Weighted Anderson clusters for the spin-½ Heisenberg twisted AB₂ chain

Each cell n ∈ ℤ has spins aₙ, bₙ and cₙ of length ½ (ħ = 1), and

H = Σₙ [aₙ·bₙ + cₙ·aₙ₊₁ + 0.5 (aₙ·cₙ + bₙ·aₙ₊₁)].

Bound the ground-state energy per cell, e, by sharing each coupling among its copies in a finite cluster, equally and then optimally.

Gaps and percentage ranges come from the printed, rounded bounds, and the ranges are rounded outwards (lower ends down, upper ends up).

If the translates of K add up to H, then e is at least K's lowest level. All bounds are verified and rounded outwards. On the consecutive sites a₁, b₁, c₁, a₂ (written a₁…a₂), equal shares give

K = a₁·b₁ + c₁·a₂ + (1/2) (a₁·c₁ + b₁·a₂).

For total spin 0, with a₁ + b₁ of length 0 or 1, the matrix is [[−3/2, −√3/4], [−√3/4, 0]]. The sectors of K begin at −(3 + 2√3)/4 ≈ −1.61603 for total spin 0 (2 multiplets), −0.75 for 1 (3) and 0.75 for 2 (1). So e ≥ −1.617.

On a₁…b₂, equal shares give

K = (1/2) (a₁·b₁ + a₂·b₂ + a₁·c₁ + b₁·a₂) + c₁·a₂.

The sectors of K begin at −1.349 for total spin ½ (5 multiplets), −0.754 for 3/2 (4) and 0.75 for 5/2 (1). The lowest is a root of 16λ⁴ + 36λ³ + 20λ² − 1. So e ≥ −1.349.

The lowest multiplet has ⟨a₁·b₁⟩ = −0.60 and ⟨a₂·b₂⟩ = −0.26. To first order, moving part of a positive coupling to a copy with a higher mean raises the level. Optimizing and rounding gives

K = 0.25 a₁·b₁ + 0.75 a₂·b₂ + c₁·a₂ + 0.5 a₁·c₁ + 0.5 b₁·a₂.

The sectors of K begin at −1.301 for total spin ½, −0.857 for 3/2 and 0.75 for 5/2. So e ≥ −1.301.

Matrix-product states of bond dimension χ give e ≤ −1.112 (χ = 2), −1.1472 (χ = 4) and −1.1474 (χ = 8 to 48). For 14 of the 29 clusters tried, picked by their results, the table has the lower bound with equal shares, that level's total spin, and the bound with optimized shares. A gap is the distance to −1.1474 as a fraction of |e| ≈ 1.1474.

cluster | spins | states | equal shares | total spin | gap | optimized | gap | time
a₁…a₂ | 4 | 16 | −1.617 | 0 | 41% | −1.617 | 41% | 0.01 s
b₁…c₂ | 5 | 32 | −1.176 | 3/2 | 2.5% | −1.176 | 2.5% | 0.01 s
a₁…c₂ | 6 | 64 | −1.300 | 1 | 13% | −1.174 | 2.3% | 0.03 s
b₁…b₃ | 7 | 128 | −1.189 | 3/2 | 3.6% | −1.169 | 1.9% | 0.03 s
b₁…c₃ | 8 | 256 | −1.162 | 2 | 1.3% | −1.161 | 1.2% | 0.07 s
a₁…c₃ | 9 | 512 | −1.240 | 3/2 | 8.1% | −1.160 | 1.1% | 0.2 s
b₁…b₄ | 10 | 1024 | −1.171 | 2 | 2.1% | −1.158 | 0.92% | 0.2 s
a₁…b₄ | 11 | 2048 | −1.220 | 3/2 | 6.3% | −1.1566 | 0.80% | 0.4 s
b₁…c₄ | 11 | 2048 | −1.1572 | 5/2 | 0.85% | −1.1548 | 0.64% | 0.3 s
c₁…a₅ | 11 | 2048 | −1.220 | 3/2 | 6.3% | −1.1566 | 0.80% | 0.4 s
a₁…c₄ | 12 | 4096 | −1.213 | 2 | 5.7% | −1.1542 | 0.59% | 1 s
b₁…b₅ | 13 | 8192 | −1.164 | 5/2 | 1.4% | −1.1531 | 0.50% | 3 s
b₁…c₅ | 14 | 16384 | −1.1547 | 3 | 0.64% | −1.1520 (unconverged) | 0.40% | 9 s
a₁…b₅ | 14 | 16384 | −1.204 | 2 | 4.9% | −1.1526 | 0.45% | 8 s

So −1.1520 ≤ e ≤ −1.1474. The lower bound comes from the row b₁…c₅, by a separate certificate that is not printed. Optimized, a₁…c₄ already beats the −1.1547 of 14 spins with equal shares. On b₁…c₄ optimizing gains 0.0024. With the rest kept equal, reweighting aₙ·bₙ and cₙ·aₙ₊₁ alone recovers 15% of the unrounded gain; aₙ·cₙ and bₙ·aₙ₊₁ alone, 25% (separate gains need not add up).

On a₁…b₅, the rounded shares below, listed from left to right, prove e ≥ −1.1529. This cluster's −1.1526 in the table above uses the shares before rounding. At the optimum, some state of the lowest level gives all copies of a term one mean. The means are uncertified.

term | copies' means at equal shares | new shares | common mean at the optimum | trial state
aₙ·bₙ | −0.65, −0.38, −0.39, −0.40, −0.43 | 0.01, 0.22, 0.46, 0.29, 0.02 | −0.455 | −0.455
cₙ·aₙ₊₁ | −0.51, −0.50, −0.49, −0.51 | 0.2, 0.45, 0.32, 0.03 | −0.454 | −0.455
aₙ·cₙ | −0.30, −0.22, −0.23, −0.23 | −0.01, 0.12, 0.25, 0.14 | −0.246 | −0.237
bₙ·aₙ₊₁ | −0.24, −0.26, −0.26, −0.26 | 0.09, 0.24, 0.16, 0.01 | −0.243 | −0.237

The classical energy is −0.75, so fluctuations deepen it by 52.9 to 53.6%. Linear spin-wave theory gives −1.1113, above [−1.1520, −1.1474].

With coupling J on aₙ·cₙ and bₙ·aₙ₊₁, the cluster a₁…b₂ has these rounded best shares. The upper bounds use χ ≤ 16.

J | equal-share bound | shares of aₙ·bₙ | e ≥ | e ≤
0.25 | −1.222 | 0.1, 0.9 | −1.128 | −1.050
0.75 | −1.558 | 0.25, 0.75 | −1.532 | −1.284
1 | −1.826 | 0.25, 0.75 | −1.811 | −1.454
1.5 | −2.459 | 0.3, 0.7 | −2.451 | −1.852